Anisotropic two-mode Rabi model with a cross-Kerr term: sixth level of a sector

A doublet (σz = ±1, σ₊ = σ₋† = |↑⟩⟨↓|) couples to untruncated oscillators a and b. In units of a's quantum,
H = a†a + b†b + 0.1σz + 0.05a†a b†b + 0.4(abσ₊ + a†b†σ₋) + 0.25(a†b†σ₊ + abσ₋).
Enclose the sixth-lowest eigenvalue E among the states that H connects to |0,0,↓⟩ (no quanta in a, none in b).

Bounds are rounded outwards (lower ones down, upper ones up). Gaps come from the printed numbers.

abσ₊ annihilates |0,0,↓⟩, and a†b†σ₊ and a†b†σ₋ alternately generate |0,0,↓⟩, |1,1,↑⟩, |2,2,↓⟩, |3,3,↑⟩, |4,4,↓⟩, …. In this chain d(n) = ⟨n|H|n⟩ and β(n) = ⟨n−1|H|n⟩², counting sites from 0.
|2j,2j,↓⟩: d(2j) = 2j + 2j − 0.1 + 0.05(2j)² = 0.2j² + 4j − 0.1, β(2j) = 0.16(2j)².
|2j+1,2j+1,↑⟩: d(2j+1) = (2j+1) + (2j+1) + 0.1 + 0.05(2j+1)² = 0.2j² + 4.2j + 2.15, β(2j+1) = 0.0625(2j+1)².
Thus d = −0.1, 2.15, 4.1, 6.55, 8.7, 11.35, 13.7, 16.55, … and β = 0, 0.0625, 0.64, 0.5625, 2.56, 1.5625, 5.76, 3.0625, ….

For any weight q > 0, a link can lower the energy by at most qψ(n)² + (β/q)ψ(n−1)², by a completed square. So H ≥ diag R, with R(n) = d(n) − q(n) − β(n+1)/q(n+1) and q(0) = 0. For the tail, q(2j) = 0.8(2j) and q(2j+1) = 0.625(2j+1) give
R(2j) = 0.2j² + 4j − 0.1 − 0.8(2j) − 0.1(2j+1) = 0.2j² + 2.2j − 0.2,
R(2j+1) = 0.2j² + 4.2j + 2.15 − 0.625(2j+1) − 0.2(2j+2) = 0.2j² + 2.55j + 1.125.
Beyond site 10, R(n) ≥ R(11) = 18.875 ≥ x = 10.492, so there the pivots of H − x, eliminated inwards by p(n) = d(n) − x − β(n+1)/p(n+1), are at least q(n). From q(11) = 6.875, rounding down:
p(10): 14.408 − 7.5625/6.875 → 13.308
p(9): 11.658 − 16/13.308 → 10.455
p(8): 8.608 − 5.0625/10.455 → 8.123
p(7): 6.058 − 10.24/8.123 → 4.797
p(6): 3.208 − 3.0625/4.797 → 2.569
p(5): 0.858 − 5.76/2.569 → −1.385
p(4): −1.792 + 1.5625/1.385 → −0.664
p(3): −3.942 + 2.56/0.664 → −0.087
p(2): −6.392 + 0.5625/0.087 → 0.073
p(1): −8.342 − 0.64/0.073 → −17.11
p(0): −10.592 + 0.0625/17.11 → −10.589
With five negative pivots, Sylvester's law of inertia allows at most five levels below x, so E ≥ 10.492.

Cutting the chain after site 10 can only raise each level (Ritz). At x = 10.494, rounding up:
p(10): 14.406 → 14.406
p(9): 11.656 − 16/14.406 → 10.546
p(8): 8.606 − 5.0625/10.546 → 8.126
p(7): 6.056 − 10.24/8.126 → 4.796
p(6): 3.206 − 3.0625/4.796 → 2.568
p(5): 0.856 − 5.76/2.568 → −1.386
p(4): −1.794 + 1.5625/1.386 → −0.666
p(3): −3.944 + 2.56/0.666 → −0.1
p(2): −6.394 + 0.5625/0.1 → −0.769
p(1): −8.344 + 0.64/0.769 → −7.511
p(0): −10.594 + 0.0625/7.511 → −10.585
Six are negative, so E < 10.494.

Likewise, with more digits and enough sites to converge, for levels 1 to 7:
level | uncoupled | lower | upper
1 | −0.1 | −0.1295 | −0.1294
2 | 2.15 | 1.8758 | 1.8759
3 | 4.1 | 4.1212 | 4.1213
4 | 6.55 | 5.8744 | 5.8745
5 | 8.7 | 8.7494 | 8.7495
6 | 11.35 | 10.4926 | 10.4927
7 | 13.7 | 13.5257 | 13.5258
Levels 5 and 6 stay at least 1.74 apart.

Levels 5 to 7 have the mean spacing D ≈ 2.39. Each row is a separate certificate, whose pivots keep more digits than the worked ones.
last site kept | lower (pivots) | upper (chain cut there) | gap/D | time
5 | 8.20 (tail) | 11.93 | 1.6 | 5 ms
6 | 10.47 | 10.66 | 0.079 | 5 ms
7 | 10.480 | 10.527 | 0.020 | 5 ms
9 | 10.49241 | 10.49289 | 2.0e-4 | 4 ms
10 | 10.492628 | 10.492651 | 9.6e-6 | 3 ms
12 | 10.492642279 | 10.492642322 | 1.8e-8 | 4 ms
(tail): set by the least R further out.

The uncertified eigenvector's largest weights are 36% on |4,4,↓⟩, 29% on |5,5,↑⟩ and 25% on |6,6,↓⟩, with ⟨a†a⟩ ≈ 4.86, ⟨b†b⟩ ≈ 4.86 and ⟨σz⟩ ≈ −0.230.